Choosing moments to bound the energy of an 11-site piece of the triangular lattice in the Hubbard model

The sites, with one orbital each, lie on a triangular grid:

 1   2   3       4
   5   6       7   8
     9  10  11

The 16 nearest-neighbour bonds are 1–2–3, 5–6, 7–8, 9–10–11, 1–5, 2–5, 2–6, 3–6, 4–7, 4–8, 5–9, 6–9, 6–10 and 7–11. The Hamiltonian is H = −t Σ hᵢⱼ + U Σ nᵢ↑nᵢ↓, where hᵢⱼ = Σσ (c†ᵢσ cⱼσ + h.c.) hops along a bond. Here t = 1 and U = 6, so energies are in units of t.

E₀ is the lowest energy of this finite lattice model with 12 electrons. Which of 11 families of constraints raise a lower bound on it most cheaply?

Bounds are rounded outwards (lower ones down, upper ones up), and in the table of candidates, shares between 1.5% and 2% are rounded down. Unless stated otherwise, gaps and percentages come from the printed numbers.

The one-electron levels are −3.468, −2.217, −1.465, −0.618, −0.431, 0.726, 1, 1.252, 1.534, 1.618 and 2.070, so 12 free electrons close a shell below a gap of 0.274, at a total of −14.95. With the interaction, the best determinant found, which breaks spin symmetry with |n↑ − n↓| up to 0.94, gives E₀ ≤ 0.5249, and a Lanczos vector of spin 0 over 213,444 determinants gives E₀ ≤ −0.8481. Their difference, 1.3730, serves as the correlation energy.

A ground state makes the matrix ⟨A†B⟩ positive semidefinite for A, B in any list of operators, and has ⟨A†(Σnᵢ − 12)⟩ = 0, so the least ⟨H⟩ under these conditions is a lower bound. The first list has 1, cᵢσ, nᵢ, nᵢ↑nᵢ↓, cᵢ↑cᵢ↓, the spins Sᵢ and their adjoints. Averaging over spin rotations and the symmetry (4↔8) leaves 341 unknown moments, and the bound is −8.7546. No state has the optimal moments found. They make site 6 empty, single and double with probabilities p₀ = 0.000, p₁ = 1.000 and p₂ = 0.000, for which Cauchy–Schwarz limits √(⟨h₂₆⟩² + ⟨h₃₆⟩² + ⟨h₅₆⟩² + ⟨h₆₉⟩² + ⟨h₆,₁₀⟩²) to √(8p₁)(√p₀ + √p₂) = 0.00, yet they have √(0.580² + 1.219² + 0.456² + 1.044² + 0.633²) = 1.88.

At site 7 the equations of motion are
  [c₇↑, H] = −c₄↑ − c₈↑ − c₁₁↑ + 6n₇↓c₇↑,
  [n₇↓c₇↑, H] = 6n₇↓c₇↑ − (n₇↓c₄↑ − S⁻₇c₄↓ + c†₄↓c₇↑c₇↓) − (n₇↓c₈↑ − S⁻₇c₈↓ + c†₈↓c₇↑c₇↓) − (n₇↓c₁₁↑ − S⁻₇c₁₁↓ + c†₁₁↓c₇↑c₇↓).
They suggest some of these 11 candidates, each taken together with adjoints, spin-rotated images and i ↔ j:
- Hubbard operators: nᵢ↓cᵢ↑ on the 11 sites
- spin-flip hops: c†ᵢ↑cⱼ↓ on the 16 bonds
- singlet pairs: cᵢ↑cⱼ↓ − cᵢ↓cⱼ↑ on the 16 bonds
- spin-dressed electrons: Sᶻᵢcⱼ↑ + S⁻ᵢcⱼ↓ on the 16 bonds
- pair-dressed holes: c†ⱼ↓cᵢ↑cᵢ↓ on the 16 bonds
- spin-3/2 operators: S⁺ᵢcⱼ↓ on the 16 bonds
- distant spin dressings: Sᶻᵢcₖ↑ + S⁻ᵢcₖ↓ on the 14 pairs i, k two bonds apart
- distant pairs: cᵢσ cₖσ′ on the 14 pairs i, k two bonds apart
- two-site density matrices: ρ ⪰ 0 on the 16 bonds
- three-site density matrices: ρ ⪰ 0 on the 24 connected triples
- stationarity conditions: ⟨[H, A†B]⟩ = 0, true of any eigenstate, for A and B of the form cᵢ↑ or nᵢ↓cᵢ↑

Each round tries every candidate left. The table gives the share of the remaining gap that it closes, and in brackets the moments that it adds. Of those that close at least 2% and a third of the round's largest share, the best per added moment is kept. A row ends when its family is kept, and too large means over 3500 moments. Nothing tried in round 6 reaches 2%, so we stop there. Figures for sets whose bounds aren't printed use unrounded values.

candidate | round 1 | round 2 | round 3 | round 4 | round 5 | round 6
Hubbard operators | 70% (137) | 64% (93)
spin-flip hops | 0.2% (350) | 14% (321) | 3% (321) | 0.4% (270) | 0.3% (202) | 0.3% (202)
singlet pairs | 39% (257) | 26% (228) | 0% (228) | 0% (228) | 1% (143) | 1% (143)
spin-dressed electrons | 0% (643) | 23% (599) | 50% (801)
pair-dressed holes | 30% (595) | 5% (566) | 4% (801) | 11% (1309) | too large | too large
spin-3/2 operators | 0% (495) | 6% (465) | 1% (465) | 1% (246) | 0% (246) | <0.1% (246)
distant spin dressings | 0% (537) | 9% (537) | 9% (696) | 15% (1211) | too large | too large
distant pairs | 4% (289) | 12% (289) | 1% (263) | 1% (263) | 0% (246) | 0% (246)
two-site density matrices | 33% (44)
three-site density matrices | 76% (1621) | 64% (1577) | 38% (1538) | 27% (1267)
stationarity conditions | 0% (181) | 1.8% (167) | 1% (132) | 0.2% (132) | 3% (91)

round | added | moments | largest block | seconds for the kept set | E₀ ≥ | gap/correlation energy
1 | two-site density matrices | 385 | 20 | 0.2 | −6.1131 | 383%
2 | Hubbard operators | 478 | 20 | 0.3 | −2.7193 | 136%
3 | spin-dressed electrons | 1279 | 49 | 1.3 | −1.7902 | 69%
4 | three-site density matrices | 2546 | 49 | 7.9 | −1.5328 | 50%
5 | stationarity conditions | 2637 | 49 | 11 | −1.5152 | 49%

The spin-dressed electrons work together with the two-site density matrices: they raise the bound by under 0.001 in round 1, but by 1.192 in round 2. Once the Hubbard operators are in, the gain from three-site density matrices falls from 3.385 to 0.717. Leaving one family out of the final set multiplies its gap by 1.00 (two-site density matrices), 1.98 (Hubbard operators), 1.61 (spin-dressed electrons), 1.41 (three-site density matrices) and 1.03 (stationarity conditions).

Here are some uncertified moments of the optima found, beside the symmetry-averaged trial state's. Some spin correlations are left out.

moment | round 1 | round 2 | round 5 | trial state
⟨n₁⟩ | 1.132 | 1.078 | 1.087 | 1.094
⟨n₂⟩ | 1.079 | 1.095 | 1.087 | 1.133
⟨n₃⟩ | 1.118 | 1.090 | 1.101 | 1.140
⟨n₄⟩ | 1.133 | 1.030 | 1.056 | 0.985
⟨n₅⟩ | 1.087 | 1.110 | 1.107 | 1.113
⟨n₁↑n₁↓⟩ | 0.152 | 0.113 | 0.121 | 0.132
⟨n₂↑n₂↓⟩ | 0.117 | 0.154 | 0.150 | 0.190
⟨n₃↑n₃↓⟩ | 0.141 | 0.125 | 0.131 | 0.159
⟨n₄↑n₄↓⟩ | 0.153 | 0.077 | 0.095 | 0.046
⟨n₅↑n₅↓⟩ | 0.112 | 0.164 | 0.156 | 0.155
⟨h₁₂⟩ | 0.964 | 0.834 | 0.793 | 0.868
⟨h₁₅⟩ | 0.807 | 0.776 | 0.631 | 0.580
⟨h₂₃⟩ | 0.949 | 0.825 | 0.692 | 0.491
⟨h₂₅⟩ | 0.762 | 0.545 | 0.479 | 0.311
⟨h₂₆⟩ | 0.746 | 0.564 | 0.546 | 0.712
⟨S₁·S₂⟩ | – | – | −0.260 | −0.311
⟨S₁·S₅⟩ | – | – | −0.135 | −0.147
⟨S₂·S₃⟩ | – | – | −0.173 | 0.031
⟨S₂·S₅⟩ | – | – | −0.021 | 0.074

The mean occupations per one-electron orbital, each rounded on its own, are:

level | round 1 | round 2 | round 5 | trial state
−3.468 | 1.978 | 1.954 | 1.859 | 1.861
−2.217 | 1.983 | 1.842 | 1.742 | 1.677
−1.465 | 1.965 | 1.888 | 1.787 | 1.770
−0.618 | 1.981 | 1.716 | 1.654 | 1.577
−0.431 | 1.961 | 1.600 | 1.591 | 1.534
0.726 | 0.799 | 0.930 | 0.982 | 1.227
1.000 | 0.725 | 0.599 | 0.701 | 0.443
1.252 | 0.509 | 0.519 | 0.589 | 0.622
1.534 | 0.064 | 0.347 | 0.379 | 0.530
1.618 | 0.027 | 0.405 | 0.426 | 0.412
2.070 | 0.008 | 0.200 | 0.289 | 0.348

With the multipliers checked in interval arithmetic, the families kept give −1.5152 ≤ E₀ ≤ −0.8481. For other values of U, here is the bracket with the first list and Hubbard operators, and the share of it that one more family closes. Families that would need 1800 moments or more in the original model are left out.

U | −8 | −2 | 1 | 2 | 4 | 8 | 16
E₀ ≤ | −52.531 | −22.551 | −11.741 | −8.928 | −4.317 | 2.000 | 11.398
E₀ ≥ | −54.043 | −23.234 | −12.141 | −9.912 | −6.251 | −0.584 | 8.648
spin-flip hops | 0% | 0% | 0% | 0% | 0% | 0% | 0%
singlet pairs | 0% | 0% | 4% | 2% | 2% | 1% | 0%
spin-dressed electrons | 20% | 41% | 70% | 65% | 61% | 62% | 66%
pair-dressed holes | 27% | 22% | 11% | 6% | 4% | 3% | 2%
spin-3/2 operators | 0% | 0% | 0% | 0% | 0% | 0% | 0%
distant spin dressings | 2% | 8% | 16% | 10% | 10% | 17% | 22%
distant pairs | 0% | 0% | 0% | 0% | 0% | 0% | 0%
two-site density matrices | 8% | 12% | 18% | 12% | 14% | 29% | 50%
stationarity conditions | 1% | 0.2% | 0.2% | 0.3% | 1% | 1% | 1%